A Delsarte–Yudin test of 2 mutually unbiased real bases in dimension 4 as a ground state of exp(−4r²) on ℝP³

N = 8 undirected axes in ℝ⁴ act as classical particles. Two at an angle θ have the distance r = sin θ. (As unit quaternions they are orientations of a rigid body, and θ is half the rotation angle.) The energy E sums exp(−4r²) over all 28 pairs, and E₀ is its minimum. The candidate is 2 of the 3 mutually unbiased bases that are known to exist here.

Bounds are rounded outwards (lower ones down, upper ones up). Unlike other decimals, differences from a bound (also as percentages) use its printed value.

A vector is orthogonal to the 3 others of its basis, and has squared overlap 1/4 with the 4 in other bases.

With t = cos²θ, a pair has f(t) = exp(4t − 4). The zonal polynomials of ℝP³ are P₁ = (4t − 1)/3, P₂ = (16t² − 12t + 1)/5, P₃ = (64t³ − 80t² + 24t − 1)/7, … Decimals are calculated from unrounded values, and then rounded.
t | partners n | f | P₁ | P₂ | P₃
0 | 3 | 0.018316 | −1/3 | 1/5 | −1/7
1/4 | 4 | 0.049787 | 0 | −1/5 | 1/7
So E/N = ½ Σ n f = 0.12705. The candidate's structure factors S_k = 1 + Σ n P_k are S₁ = 0, S₂ = 4/5, S₃ = 8/7, so it's a 1-design. Any configuration's S_k are sums of squares, and for h = Σ c_k P_k,
2E/N = 8c₀ − h(1) + Σ n (f − h) + Σ_(k≥1) c_k S_k.
A bound needs h ≤ f and c₁, c₂, … ≥ 0.

Interpolating f at its own 0, 1/4, 1/4 gives Newton coefficients 0.018316, 0.12589, 0.29305, and h = 0.068103 + 0.20431 P₁ + 0.091578 P₂. It proves E₀/N ≥ 0.0904, and misses the candidate by (c₂S₂)/2 ≈ 0.037.

With S₁ = 0 the 7 partners have the mean t = 1/7, so Jensen's inequality suggests a tangent there. At t = 1/7, f = 0.032433 and f′ = 0.12973, so the tangent is h = 0.046333 + 0.0973 P₁. The slack f − h = (t − 1/7)² f⁽²⁾(ξ)/2 is nonnegative, like every derivative of f. Hence E₀/N ≥ (8c₀ − h(1))/2 ≈ (8 × 0.046333 − 0.14363)/2, and
0.1135 ≤ E₀/N ≤ 0.1271.

These bounds differ by 0.0136, which is 11% of the upper bound. Of the slack, 48.9% comes from t = 0 and 51.1% from t = 1/4. The candidate is not a ground state: numerical descent reaches a verified E/N ≤ 0.1174, which is below the candidate's E/N by 0.00965, or 71% of the gap. So 0.1135 ≤ E₀/N ≤ 0.1174.